¹³⁷Sn in the f7/2–p3/2–p1/2–h9/2–f5/2 shell model with pairing and quadrupole forces, spin 5/2

¹³⁷Sn is modelled as five neutrons outside an inert ¹³²Sn core, in the finite basis of the orbits 1f7/2, 2p3/2, 2p1/2, 0h9/2 and 1f5/2 at ε = 0, 0.9, 1.4, 1.6 and 2 MeV. They interact only through pairing of time-reversed states, with G = 0.15 MeV (so that a J = 0 pair in one orbit gains (j + ½)G), and the force −0.01 MeV·(r₁r₂/b²)² P₂(cos θ₁₂) between distinct nucleons, for oscillator orbitals of length b. Bound E, the lowest of the 1,267 levels with spin I = 5/2.

Bounds are rounded outwards (lower ones down, upper ones up). Gaps come from the printed numbers, and each set of other percentages is rounded to sum to 100%, counting any unlisted rest.

Some diagonal elements of the interaction V, in MeV:
f7/2–f7/2, J = 0, 2, 4, 6: −0.70, −0.05, 0.03, 0.03
f7/2–p3/2, J = 2…5: −0.06, 0.03, 0.01, 0.06
f7/2–p1/2, J = 3, 4: 0, 0
p3/2–p3/2, J = 0, 2: −0.38, 0.05
p3/2–p1/2, J = 1, 2: 0.08, 0.02
p1/2–p1/2, J = 0: −0.15
Between J = 0 pairs in f7/2, p3/2, p1/2, h9/2, f5/2, V ≈ [−0.70, −0.56, −0.30, −0.68, −0.53; −0.56, −0.38, −0.33, −0.47, −0.39; −0.30, −0.33, −0.15, −0.34, −0.38; −0.68, −0.47, −0.34, −0.85, −0.66; −0.53, −0.39, −0.38, −0.66, −0.55].

Average over all determinants of (f7/2)⁵. Pair counts times means of the unrounded V are 10·(−0.007) for f7/2–f7/2. With Σε = 0, this centroid, taken without regard to spin, is −0.07.

H is the sum over 10 pairs of V + (ε₁ + ε₂)/4, whose lowest eigenvalues are at least −1.993 (J = 0), −0.078 (J = 2), −0.014 (J = 4) and 0.029 (J = 6). So E ≥ 10·(−1.993) ≥ −19.93. By Sasaki's bound one pair state holds at most (5 − 1)/2 = 2 pairs, so filling the multiplets gives E ≥ 2·(−1.993) + 8·(−0.078) ≥ −4.61.

Minimizing ⟨H⟩ over two-body density matrices that obey necessary conditions gives a lower bound. Coupled to good angular momentum, the matrix has 241 entries, with ⟨I²⟩ = 35/4 (which fixes the spin only on average). D, Q and G require ⟨O†O⟩ ≥ 0 for O = aa, a†a† and a†a, and T1 and T2 require ⟨O†O + OO†⟩ ≥ 0 for a†a†a† and a†a†a, in blocks labelled by the rank of O. Where a row's optimum clearly violates a block not yet imposed, one is named.
conditions | blocks, largest size | E ≥ | gap | violated eigenvalue | time
D | 9, 11 | −12.23 | 474% | G(1): −0.65 | 60 ms
DQ | 18, 11 | −12.23 | 474% | G(1): −0.65 | 0.1 s
DG | 19, 20 | −2.16 | 71% | T2(3/2): −0.058 | 0.3 s
DQG | 28, 20 | −2.16 | 71% | T2(3/2): −0.058 | 0.4 s
+T1 | 40, 65 | −2.16 | 71% | T2(3/2): −0.058 | 4 s
+T2 | 53, 204 | −1.99 | 64% | – | 60 s
From above, diagonalization (10,517 states, 2 s) gives −0.39. So −1.99 ≤ E ≤ −0.39 MeV, with the lower bound from the +T2 row, whose own certificate isn't printed. Gaps to that upper bound are shares of 2.50 MeV, the depth of V's lowest eigenvalue.

In the trial state, the DQG certificate's squares make up its gap of 1.77 MeV (G 87%, D 13%). Of its 10 G blocks, these matter most. Listed, from unrounded values, are the lowest eigenvalue at the DQ optimum, the MeV lost if the block is dropped, its squares' value in the trial state, and the main transitions in its leading square.
block | eigenvalue | loss | value | transitions
(5) | −0.48 | 0.30 | 0.58 | 22% f5/2→f7/2, 17% f5/2→h9/2, 17% h9/2→f7/2
(3) | −0.65 | 0.28 | 0.47 | 50% h9/2→h9/2, 17% f5/2→f5/2, 11% f5/2→h9/2
(1) | −0.65 | 0.13 | 0.09 | 48% h9/2→h9/2, 18% f7/2→f7/2, 9% f5/2→f7/2
(2) | −0.62 | 0.064 | 0.19 | 31% f5/2→h9/2, 24% h9/2→f5/2, 14% f5/2→f7/2
(4) | −0.48 | 0.034 | 0.19 | 20% h9/2→p1/2, 14% h9/2→f7/2, 14% f5/2→p3/2

The orbits' occupations (uncertified), and the number of pairs in the fullest J = 0 state:
optimum | f7/2 | p3/2 | p1/2 | h9/2 | f5/2 | pairs
DQ | 1.92 | 0.87 | 0.39 | 1.26 | 0.56 | 6.96
DQG | 3.79 | 0.51 | 0.11 | 0.40 | 0.18 | 1.86
+T1 | 3.79 | 0.51 | 0.11 | 0.40 | 0.18 | 1.86
+T2 | 3.83 | 0.44 | 0.11 | 0.43 | 0.19 | 1.85
diagonalization | 4.62 | 0.21 | 0.03 | 0.09 | 0.05 | 0.37

The lowest level of each of these spins, with the same H, has these two lower bounds and upper bound:
I | DQG | +T2 | E ≤
1/2 | −2.23 | −2.12 | −0.42
3/2 | −2.21 | −2.07 | −0.74
5/2 | −2.16 | −1.99 | −0.39
7/2 | −2.10 | −1.86 | −1.32
9/2 | −2.01 | −1.68 | −0.25
11/2 | −1.89 | −1.46 | −0.25
13/2 | −1.74 | −1.20 | 0.51
These figures can't order I = 1/2, 3/2, 5/2, 9/2 or 11/2 against I = 7/2. Above the I = 7/2 level, I = 13/2 lies at 0.12 to 2.37 MeV. A mixture of the I = 3/2 and 7/2 trial states has the same ⟨I²⟩ as I = 5/2 and an energy of at most −0.98, so no further positivity condition could lift that spin's bound above that energy.